Ground-state energy in 3 dimensions of matter with the Yukawa repulsion exp(−5r)/r

Identical classical particles lie in 3 dimensions at mean density 1, with the pair energy v(r) = exp(−5r)/r. Bound e₀, the infimum of the energy per particle e over all periodic configurations, with any cell and any number of particles in it.

Bounds are rounded outwards (lower ones down, upper ones up). Gaps come from the printed bounds.

The potential is a mixture of Gaussians, v = ∫ exp(−τr²) dμ with dμ = exp(−6.25/τ) dτ/√(πτ). Each is positive and has a positive transform, so it contributes at least the larger of 0 and [(π/τ)^(3/2) − 1]/2. So split v at τ = π into the narrow part s and the wide part w, with ŵ(k) = ∫₀^π (π/τ)^(3/2) exp(−π²k²/τ) dμ. Poisson summation gives
e = b + ½ Σ n s(r) + ½ Σ m ŵ(k),
where n is the mean number of partners at distance r, m ≥ 0 is the Bragg intensity at |k| > 0 (1 for each reciprocal vector of a lattice), and transforms use exp(−2πik·x). Both sums are nonnegative, as in Onsager's argument, so e₀ ≥ b = [ŵ(0) − w(0)]/2 ≈ (0.0687493 − 0.043173)/2, which rounds down to 0.0127881.

Crystals, with both sums taken over all shells and their tails bounded:
crystal | first two r (n) | ½ Σ n s | first two k (m) | ½ Σ m ŵ | e, at most
fcc | 1.122 (12), 1.587 (6) | 0.005167 | 1.091 (8), 1.26 (6) | 0.002672 | 0.020628
ideal hcp | 1.122 (12), 1.587 (6) | 0.005167 | 1.029 (1.5), 1.091 (2) | 0.002674 | 0.020630
bcc | 1.091 (8), 1.26 (6) | 0.005265 | 1.122 (12), 1.587 (6) | 0.002651 | 0.020705
A15 | 1 (1.5), 1.118 (6) | 0.0055827 | 1 (1.5), 1.118 (6) | 0.0027837 | 0.021155
simple cubic | 1 (6), 1.414 (12) | 0.0079548 | 1 (6), 1.414 (12) | 0.0036450 | 0.024388
diamond | 0.866 (4), 1.414 (12) | 0.0161156 | 0.866 (4), 1.414 (12) | 0.0061652 | 0.035069

The sums can't both be small. For any radial Schwartz function g, Σ n g(r) − Σ m ĝ(k) = ĝ(0) − g(0), so g ≤ s and ĝ ≥ −ŵ give Cohn and Kumar's bound e₀ ≥ b + [ĝ(0) − g(0)]/2. One shell, the same in r and k, satisfies this identity for every cubic in x = πr² times e⁻ˣ if 8x² − 42x + 35 = 0 and n = m = eˣ/((4/3)x − 1). The larger root is x = 4.211, so r = 1.1578 and n = 14.61. A cubic can thus gain at most (14.61/2)(0.0006189 + 0.0003271), which rounds up to 0.00692. With x = πr² and y = πk², the transform takes x, x², x³ times e⁻ˣ to 1.5 − y, 3.75 − 5y + y², 13.125 − 26.25y + 10.5y² − y³ times e⁻ʸ. So
g = (0.00773 + 0.00555x + 0.00569x² − 0.00121x³) e⁻ˣ has
ĝ = (0.02151125 − 0.0022375y − 0.007015y² + 0.00121y³) e⁻ʸ.
Interval arithmetic proves both inequalities for this pair, which gains 0.006890625: e₀ ≥ 0.01967.

Optimized polynomials, verified in the same way. Gaps are relative to the upper bound. The shells (uncertified) are the first with a weight over 0.001 in the relaxed optimum, the cheapest n, m ≥ 0 that obey Poisson's formula to that degree. No configuration need have them.
degree | r (n) | k (m) | lower bound | gap | seconds
3 | 1.158 (14.6) | 1.158 (14.6) | 0.019699 | 4.5% | 0.06
7 | 1.144 (13.5), 1.918 (33.5) | 1.144 (13.5), 1.918 (33.5) | 0.020058 | 2.8% | 0.1
11 | 1.142 (13.4), 1.886 (27.8) | 1.142 (13.4), 1.886 (27.8) | 0.020087 | 2.6% | 0.1
19 | 1.142 (13.4), 1.871 (25) | 1.142 (13.4), 1.871 (25) | 0.020098 | 2.6% | 0.1
31 | 1.142 (13.4), 1.871 (24.9) | 1.142 (13.4), 1.871 (24.9) | 0.020098 | 2.6% | 0.3
So 0.020098 ≤ e₀ ≤ 0.020628.

On the fcc crystal, the slack n (s − g)/2 or m (ŵ + ĝ)/2 of the last g is shared as 6.1% at r = 1.122, 27.8% at r = 1.587, 1.0% at r = 1.944, 24.0% at k = 1.091, 36.5% at k = 1.26, 2.6% at k = 1.782 and 2.0% farther out.

With the g of degree 31, Σ n (s − g) is at most twice the gap of 0.000530 in any configuration at least as good as the best crystal here. For r ≤ 0.9, s − g ≥ 0.0026, so a particle averages at most 0.41 partners there, where an ideal gas has 3.1.